Delsarte–Yudin and Cohn–Woo three-point bounds for 14 axes on ℝP⁵ with the Yukawa repulsion exp(−1.5r)/r

N = 14 undirected axes in ℝ⁶ act as classical particles. Two at an angle θ have the distance r = sin θ. The energy E sums exp(−1.5r)/r over all 91 pairs, and E₀ is its minimum.

Bounds are rounded outwards (lower ones down, upper ones up). The percentages that pairs and triples leave or close come from the printed bounds.

Write exp(−1.5r)/r as f(t), with t = cos²θ. The zonal polynomials of ℝP⁵ are P₁ = (6t − 1)/5, P₂ = (80t² − 48t + 3)/35, P₃ = (112t³ − 120t² + 30t − 1)/21, P₄ = (2304t⁴ − 3584t³ + 1680t² − 240t + 5)/165, … By the addition theorem, each structure factor S_k = 1 + (1/7) Σ_pairs P_k(t) is a sum of squares. For h = Σ c_k P_k,
E = 98 c₀ − 7 h(1) + Σ_pairs (f − h) + 7 Σ_(k≥1) c_k S_k,
so E₀ ≥ 98 c₀ − 7 h(1) if h ≤ f and c₁, c₂, … ≥ 0.

Where should h touch f? The uniform moments are ⟨t^j⟩ = 1/6, 1/16, … If S₁ to S_m vanished, a particle's 13 partners would have Σ t^j = 14⟨t^j⟩ − 1 = 4/3, −1/8, … up to j = m. Rule m, the Gauss or Radau quadrature for these sums, puts w partners at each root t of a polynomial. As f's derivatives are nonnegative, its Hermite interpolant there is an h ≤ f. Each has c_k ≥ 0, and proves E₀ ≥ 7 Σ w f. The last column is the rule's own 1 + Σ w P_(m+1)(t), which no real configuration can make negative. All entries are calculated from the unrounded t and w.
m | polynomial | t (w) | f(t) | lower bound | S_(m+1)
1 | 39t − 4 | 4/39 (13) | 0.2549 | 23.1957 | 0.60
At m = 2, the rule has a root outside (0, 1). Rule 1 has S₃ = 1.6, S₄ = 0.56, S₅ = 1.2, S₆ = 0.96, S₇ = 0.92, and nothing negative up to k = 12, so by duality those degrees add nothing.

The tangent at t = 0.1 is, to 6 decimals,
h = 0.254019 + 0.341942(t − 0.1)
= 0.219825 + 0.341942t
= 0.276816 + 0.284952 P₁.
Here f − h = (t − 0.1)² f⁽²⁾(ξ)/2 ≥ 0, h(1) = 0.56177 and E₀ ≥ 23.195.

Rule 1 needs equiangular axes with Σ_z (x·z)(z·y) = (7/3) x·y. Among the 12 triangles on a pair, positive minus negative products of cosines would number (1/3)/√t = 1.0408, so 6.5204 would be positive, which isn't an integer. About one particle, each of its partners would see others at azimuthal cosines 0.243 (×6.52), −0.471 (×5.48), so (from the unrounded values) their structure factors on S⁴ would start 0, 0, 0.91, 0.47, 1.67, 1.59.

For three distinct particles x, y, z let u = x·y, v = x·z, p = y·z − uv and q = (1 − u²)(1 − v²). The zonal polynomials of the azimuths about x become Q₀ = 1, Q₁ = p, Q₂ = (5p² − q)/4, Q₃ = (7p³ − 3pq)/4, Q₄ = (21p⁴ − 14p²q + q²)/8, Q₅ = (33p⁵ − 30p³q + 5pq²)/8, … Averaged over triples, for i, j of the parity of k, M_k[i, j] = 12⟨u^i v^j Q_k⟩ + ⟨u^(i+j) (1 − u²)^k⟩ is positive semidefinite, by the same addition theorem, and the Gram determinant requires q ≥ p². A semidefinite program adds this up to total degree D, and interval arithmetic verifies its bound (D = 20 lost precision and is left out).
D | moments | nearest shells t (w) with w > 0.06, uncertified | lower bound | seconds
8 | 14 | 0.1 (13) | no gain | 0.2
12 | 33 | 0.1 (13) | no gain | 0.3
16 | 63 | 0.1 (13) | no gain | 1.2

The best of 1000 numerical descents has, numerically, 4 kinds of site (9 + 3 + 1 + 1). Its pairs lie at t = 0.05560 (×9), 0.06202 (×18), 0.06740 (×9), 0.09497 (×9), 0.11567 (×18), 0.13460 (×3), 0.13480 (×9), 0.13936 (×3), 0.16022 (×9), 0.17732 (×3), 0.20545 (×1), where f = 0.2395, 0.2415, 0.2432, 0.2523, 0.2595, 0.2663, 0.2664, 0.2681, 0.2760, 0.2828, 0.2946 (at the unrounded t). Its verified energy gives 23.1957 ≤ E₀ ≤ 23.2617. Random positions average 28.046, so the correlation energy (the amount that the upper bound saves) is 4.784. Pairs alone leave 1.4% of the correlation energy. Triples close 0% of that at D = 8, 0% at D = 12 and 0% at D = 16, leaving 1.4%.